Sharing the kinetic energy among the terms of the potential √r + 4r + r⁶

In the continuum in three dimensions, H = −∇² + V(r) (ħ = 1, mass ½), with V(r) = √r + 4r + r⁶. Bound the lowest level E for ℓ = 0, ℓ = 4 and ℓ = 6 by splitting H into three one-term problems. Errors, in brackets, are relative to the kinetic energy.

Bounds are rounded outwards (lower ones down, upper ones up), and the scaled levels ε are rounded down. Errors come from the printed numbers.

Give each term a share x of T = −∇². The lowest level of a sum is at least the sum of the lowest levels, which by scaling are x^(1/5) ε for √r, 4^(2/3) x^(1/3) ε for 4r and x^(3/4) ε for r⁶. Each ε is the level for coefficients of unit size. It depends on λ, where the centrifugal term is (λ² − ¼)/r². Validated node counts bound ε from below. The best shares make ⟨T⟩ equal in the pieces' own ground states. Next, λ²/r² can have its own shares y, so that a piece's kinetic part is proportional to x(−d²/dr² − 1/(4r²)) + yλ²/r², and its own λ is λ√(y/x). The best y make the pieces agree on ⟨1/r²⟩ too. Moments are uncertified, as is a piece's slack, which is its energy in the true state minus its lowest level. Errors are measured from the middle of the true level's interval.

For ℓ = 0, λ = 0.5, and the true level has 8.2042 < E < 8.2043, ⟨T⟩ ≈ 3.79 and ⟨1/r²⟩ ≈ 4.80. With ε = 1.83339, 2.3381 and 4.33859, equal shares give 1.472 + 4.085 + 1.903, or E ≥ 7.46 (20%), and ⟨T⟩ ≈ 0.883, 4.09 and 4.28. Shares 0.0547, 0.379 and 0.5663 give 1.0253 + 4.2637 + 2.8323, or E ≥ 8.121 (2.2%), with ⟨T⟩ ≈ 3.75, 3.75 and 3.75, and ⟨1/r²⟩ ≈ 5.70, 5.41 and 4.26. With both kinds of share:
term | x | y | own λ | ε | level | ⟨1/r²⟩ | share of slack
√r | 0.045 | 0.0758 | 0.64893 | 1.91388 | 1.0293 | 4.83 | 12%
4r | 0.33 | 0.4772 | 0.60126 | 2.45071 | 4.2675 | 4.83 | 57%
r⁶ | 0.625 | 0.447 | 0.42285 | 4.05602 | 2.8511 | 4.82 | 31%
This sums to E ≥ 8.147 (1.5%), so y removes 31% of the error. The radial function exp(−½(r/b)²) has ⟨H⟩ ≈ 1.5/b² + 1.03705√b + 4.51352b + 13.125b⁶. At b = 0.622 that is 3.8771 + 0.8179 + 2.8074 + 0.7600, so E ≤ 8.263 (1.6%). The radial function exp(−½(r/b)^2.3) has ⟨H⟩ ≈ 1.874426/b² + 0.989189√b + 4.08838b + 6.00453b⁶. At b = 0.702 that is 3.80359 + 0.82880 + 2.87004 + 0.71862, so E ≤ 8.222 (0.47%).

For ℓ = 4, λ = 4.5, and the true level has 31.1289 < E < 31.1290, ⟨T⟩ ≈ 19.5 and ⟨1/r²⟩ ≈ 0.749. With ε = 3.21233, 5.79442 and 25.0415, equal shares give 2.58 + 10.12 + 10.99, or E ≥ 23.6 (39%), and ⟨T⟩ ≈ 1.55, 10.1 and 24.7. Shares 0.014, 0.125 and 0.861 give 1.3679 + 7.3005 + 22.3827, or E ≥ 31.051 (0.40%), with ⟨T⟩ ≈ 19.5, 19.5 and 19.5, and ⟨1/r²⟩ ≈ 0.820, 0.805 and 0.740. With both kinds of share:
term | x | y | own λ | ε | level | ⟨1/r²⟩
√r | 0.0063 | 0.0164 | 7.2605 | 3.7993 | 1.3790 | 0.749
4r | 0.065 | 0.143 | 6.6746 | 7.26847 | 7.3641 | 0.750
r⁶ | 0.9287 | 0.8406 | 4.2812 | 23.651 | 22.3746 | 0.749
This sums to E ≥ 31.117 (0.061%), so y removes 85% of the error. The radial function r⁴ exp(−½(r/b)^2.6) has ⟨H⟩ ≈ 10.2954/b² + 1.29513√b + 6.77266b + 38.1914b⁶. At b = 0.726 that is 19.5330 + 1.1035 + 4.9170 + 5.5922, so E ≤ 31.146 (0.087%).

For ℓ = 6, λ = 6.5, and the true level has 45.54359 < E < 45.54360, ⟨T⟩ ≈ 30.0 and ⟨1/r²⟩ ≈ 0.589. With ε = 3.65155, 7.1559 and 38.8958, equal shares give 2.93 + 12.50 + 17.06, or E ≥ 32.4 (44%), and ⟨T⟩ ≈ 1.76, 12.5 and 38.4. Shares 0.00964, 0.0899 and 0.90046 give 1.4431 + 8.0778 + 35.9543, or E ≥ 45.475 (0.23%), with ⟨T⟩ ≈ 29.9, 30.0 and 29.9, and ⟨1/r²⟩ ≈ 0.631, 0.625 and 0.586. With both kinds of share:
term | x | y | own λ | ε | level | ⟨1/r²⟩
√r | 0.0039 | 0.0109 | 10.867 | 4.40534 | 1.45275 | 0.588
4r | 0.043 | 0.1 | 9.9124 | 9.22231 | 8.14146 | 0.591
r⁶ | 0.9531 | 0.8891 | 6.2780 | 37.2611 | 35.94260 | 0.589
This sums to E ≥ 45.5368 (0.023%), so y removes 90% of the error. The radial function r⁶ exp(−½(r/b)^2.7) has ⟨H⟩ ≈ 16.2433/b² + 1.3549√b + 7.39113b + 56.4263b⁶. At b = 0.736 that is 29.9860 + 1.1624 + 5.4399 + 8.9691, so E ≤ 45.558 (0.048%).